Local energies of the spin-(½, 1) Ising bond-alternating chain with a field along x

Each cell n ∈ ℤ has spins aₙ and bₙ of lengths ½ and 1 (ħ = 1), and

H = Σₙ [aᶻₙbᶻₙ − 0.75 bᶻₙaᶻₙ₊₁ − 0.5 (aˣₙ + bˣₙ)].

Bound the ground-state energy per cell, e, by Barta's inequality with Jastrow functions.

Bounds are rounded outwards (lower ones down, upper ones and ⟨H⟩ up), but a fraction's decimal after ≈ is rounded to the nearest. Gaps come from the printed bounds.

No off-diagonal element in the z basis is positive. The ground state is then nonnegative, so for any ψ > 0, e is an average of the local energy Hψ/ψ per cell over configurations, and at least its minimum. For spins of length s and z component m, put ψ = φ Π √binomial(2s, s + m). A step from m to m ± 1 then contributes s ∓ m in place of a square root. A pattern lists the sites in the order a₁, b₁, a₂, … and repeats. In patterns, +, 0 and − are m = 1, 0 and −1.

For φ = 1 the local energy is −0.625 on ↑+, −0.75 on ↑0, −0.875 on ↑−, −0.6875 on ↑+↑0, −1.1875 on ↑0↓+ and −1.625 on ↑−↓+, and a search of all patterns finds nothing lower than −1.625.

For φ = Πₙ u^((bᶻₙ)²), lowering aᶻₙ multiplies φ by 1; lowering bᶻₙ, by u^(−2bᶻₙ + 1) (with the values before the move).

pattern | local energy | at u = 11/5
↑+ | −0.125 − 0.5u⁻¹ | −0.3523
↑0 | −0.25 − 0.5u | −1.3500
↑− | −0.375 − 0.5u⁻¹ | −0.6023
↑+↑0 | −0.1875 − 0.25(u⁻¹ + u) | −0.8511
↑0↓+ | −0.6875 − 0.25(u⁻¹ + u) | −1.3511
↑−↓+ | −1.125 − 0.5u⁻¹ | −1.3523

Each piece of the local energy depends on at most two consecutive spins, so a configuration is a path through overlapping words, and the lowest is a cycle. The table shows a few, including the lowest from a search of them all, the pattern ↑−↓+, so e ≥ −119/88 ≈ −1.3523.

For φ = Πₙ u^(2 aᶻₙbᶻₙ) v^((bᶻₙ)²) w^(2 bᶻₙaᶻₙ₊₁), lowering aᶻₙ multiplies φ by u^(−2bᶻₙ) w^(−2bᶻₙ₋₁); lowering bᶻₙ, by u^(−2aᶻₙ) v^(−2bᶻₙ + 1) w^(−2aᶻₙ₊₁).

pattern | local energy | at u = 2/3, v = 4/3, w = 7/5
↑+ | 0.125 − 0.25u⁻²w⁻² − 0.5u⁻¹v⁻¹w⁻¹ | −0.5638
↑0 | −0.25 − 0.25(u⁻¹vw⁻¹ + uvw) | −0.9183
↑− | −0.125 − 0.5uv⁻¹w − 0.25u²w² | −0.6928
↑+↑0 | 0.0625 − 0.125(u⁻² + u⁻¹vw⁻¹ + w⁻² + uvw) − 0.25u⁻¹v⁻¹w⁻¹ | −0.8175
↑+↓− | 0.875 − 0.25u⁻²w² − 0.5u⁻¹v⁻¹w | −1.0150
↑0↓+ | −0.4375 − 0.125(u⁻¹vw + w⁻² + uvw⁻¹ + u²) − 0.25uv⁻¹w⁻¹ | −1.0755
↑0↓0 | −0.25 − 0.25(u⁻¹vw + uvw⁻¹) | −1.1087
↑−↓+ | −0.875 − 0.5uv⁻¹w⁻¹ − 0.25u²w⁻² | −1.1103

With words of three spins, the search finds no cycle below the pattern ↑−↓+, so e ≥ −1.1103.

A matrix-product state of bond dimension 16 gives e ≤ −1.0518. Each row below optimizes one factor for every product of z components of its type and of even degree. Distances count places in the order above. The factors printed above were simplified, so a row of the same type can do better. A gap is the distance to −1.0518 as a fraction of |e| ≈ 1.0518.

products | factors | e ≥ | gap | some lowest patterns | ⟨H⟩ in ψ | time
one site | 1 | −1.352 | 29% | ↑0, ↑−↓+ | −0.626 | 0.01 s
pairs, distance ≤ 1 | 3 | −1.107 | 5.2% | ↑+↓−, ↑0↓0, ↑−↓+ | −0.974 | 0.01 s
pairs, distance ≤ 2 | 5 | −1.081 | 2.8% | ↑0↓+, ↑−↓+, ↑−↓0 | −1.000 | 0.01 s
pairs, distance ≤ 3 | 7 | −1.079 | 2.6% | ↑−, ↑+↑−, ↑0↓+ | −1.003 | 0.02 s
pairs, distance ≤ 4 | 9 | −1.075 | 2.2% | ↑+↑−, ↑0↓+, ↑−↓+ | −1.007 | 0.1 s
pairs, distance ≤ 5 | 11 | −1.075 | 2.2% | ↑−↓+, ↑0↑−↑−↓0↓+, ↑+↑−↑−↓−↓+↓+ | not computed | 0.6 s
degree ≤ 4, distance ≤ 2 | 9 | −1.065 | 1.3% | ↑0, ↑0↓0, ↑−↓+ | −1.013 | 0.07 s
degree ≤ 4, distance ≤ 3 | 19 | −1.0595 | 0.73% | ↑+, ↑0, ↓+ | −1.027 | 0.3 s

So local energies and that state give −1.0595 ≤ e ≤ −1.0518. The lower bound comes from the optimized factors of the row “degree ≤ 4, distance ≤ 3”, by a separate certificate that is not printed. For comparison, locally translation-invariant density matrices on five spins give e ≥ −1.0544 (0.2 s), a gap of 0.0026, which is 3.0 times narrower than the 0.0077 of local energies. Altogether, with those density matrices, −1.0544 ≤ e ≤ −1.0518.